Glauber dynamics of the hard-core gas on the square–octagon lattice

Every site of the square–octagon lattice (each site has 2 square bonds and 1 linking bond) has a particle (●) or none (○). A configuration's weight has a factor 0 per bond with both ends occupied and 3/2 per particle. At rate 1 each site is redrawn given the rest. Bound the generator's least nonzero decay rate Δ, for all large periodic systems whose sides are multiples of 6 cells.

All bounds and ranges are rounded outwards (lower limits down, upper ones up).

Dobrushin's bound. A one-site difference between two coupled copies heals at rate 1. It spreads to a neighbour no faster than its influence, the total variation by which it changes that neighbour's law. So Δ ≥ 1 − Σ influence. Throughout, outside neighbours are treated as independent, even if shared or adjacent, which only adds cases. A site's law, as one neighbour (the partner) changes, with one row for each value of its odds:
other neighbours | odds ●:○ without the partner | P(●) if the partner is ●, ○ | influence
square bond:
square ●, linking ● | 0:1 | 0, 0 | 0
square ○, linking ○ | 3:2 | 0, 3/5 | 3/5
linking bond:
square ●● | 0:1 | 0, 0 | 0
square ○○ | 3:2 | 0, 3/5 | 3/5
Here 1 − (2·3/5 + 1·3/5) is −4/5, so it fails.

Pairs. Minus the generator is a sum H of projectors hₓ = 1 − (conditional average over site x), which commute unless adjacent, so H² ≥ H + Σ{h,h′} over bonds. Also {h,h′} ≥ −c(h + h′), with c the two sites' maximal correlation given the rest. The largest distinct values:
bond | their odds without each other | joint weights | c²
square | 3:2, 3:2 | [[0,3], [3,2]] | 9²/(3·5·3·5) = 9/25
linking | 3:2, 3:2 | [[0,3], [3,2]] | 9²/(3·5·3·5) = 9/25
So the largest c on each bond equals the largest influence, and this gains nothing on Dobrushin.

Clusters. A semidefinite program shares the products in H² among the bonds and the connected sets of k sites, so that each set's Σb{h,h′} + Σah is ≥ 0 for every boundary. Then Δ ≥ 1 − Σa, summed over the sets that contain a site.
k | shapes | boundary cases | Δ ≥ (each a constant) | Δ ≥ (each a depends on the neighbours) | unknowns in the latter | seconds
2 | 2 | 4 | fails (≈ −0.80) | fails (≈ −0.80) | 2 | 0.01
3 | 2 | 16 | fails (≈ −0.27) | fails (≈ −0.27) | 12 | 0.03
4 | 5 | 48 | fails (≈ −0.077) | fails (≈ −0.077) | 34 | 0.09
5 | 6 | 125 | fails (≈ −0.012) | fails (≈ −0.012) | 78 | 0.4

Upper bound. Δ ≤ ⟨H²⟩/⟨H⟩ for any test function. Take Σεₓuₓ, with u = 1, 0 on ●, ○ and ε alternating in sign. With dₓ = hₓuₓ, the ratio is 1 + 2Σ_bonds Re(ε*ε′)⟨dd′⟩/Σ_sites |ε|²⟨d²⟩. Each average lies between its extremes over all boundary conditions of a surrounding patch:
patch | ⟨d²⟩ | ⟨dd′⟩ square | ⟨dd′⟩ linking | Δ ≤
6 sites (0.02 s) | 0.035 to 0.219 | 0.0082 to 0.0901 | 0.0062 to 0.0901 | 0.897
10 sites (0.02 s) | 0.035 to 0.171 | 0.0082 to 0.0445 | 0.0062 to 0.0648 | 0.868
14 sites (0.03 s) | 0.06 to 0.171 | 0.0082 to 0.0386 | 0.0115 to 0.048 | 0.837
20 sites (1 s) | 0.074 to 0.168 | 0.0126 to 0.0386 | 0.0137 to 0.048 | 0.769
Per cell, the last is 1 + (−8·0.0126 − 4·0.0137)/(4·0.168). So Δ ≤ 0.769, and none of these lower bounds is positive.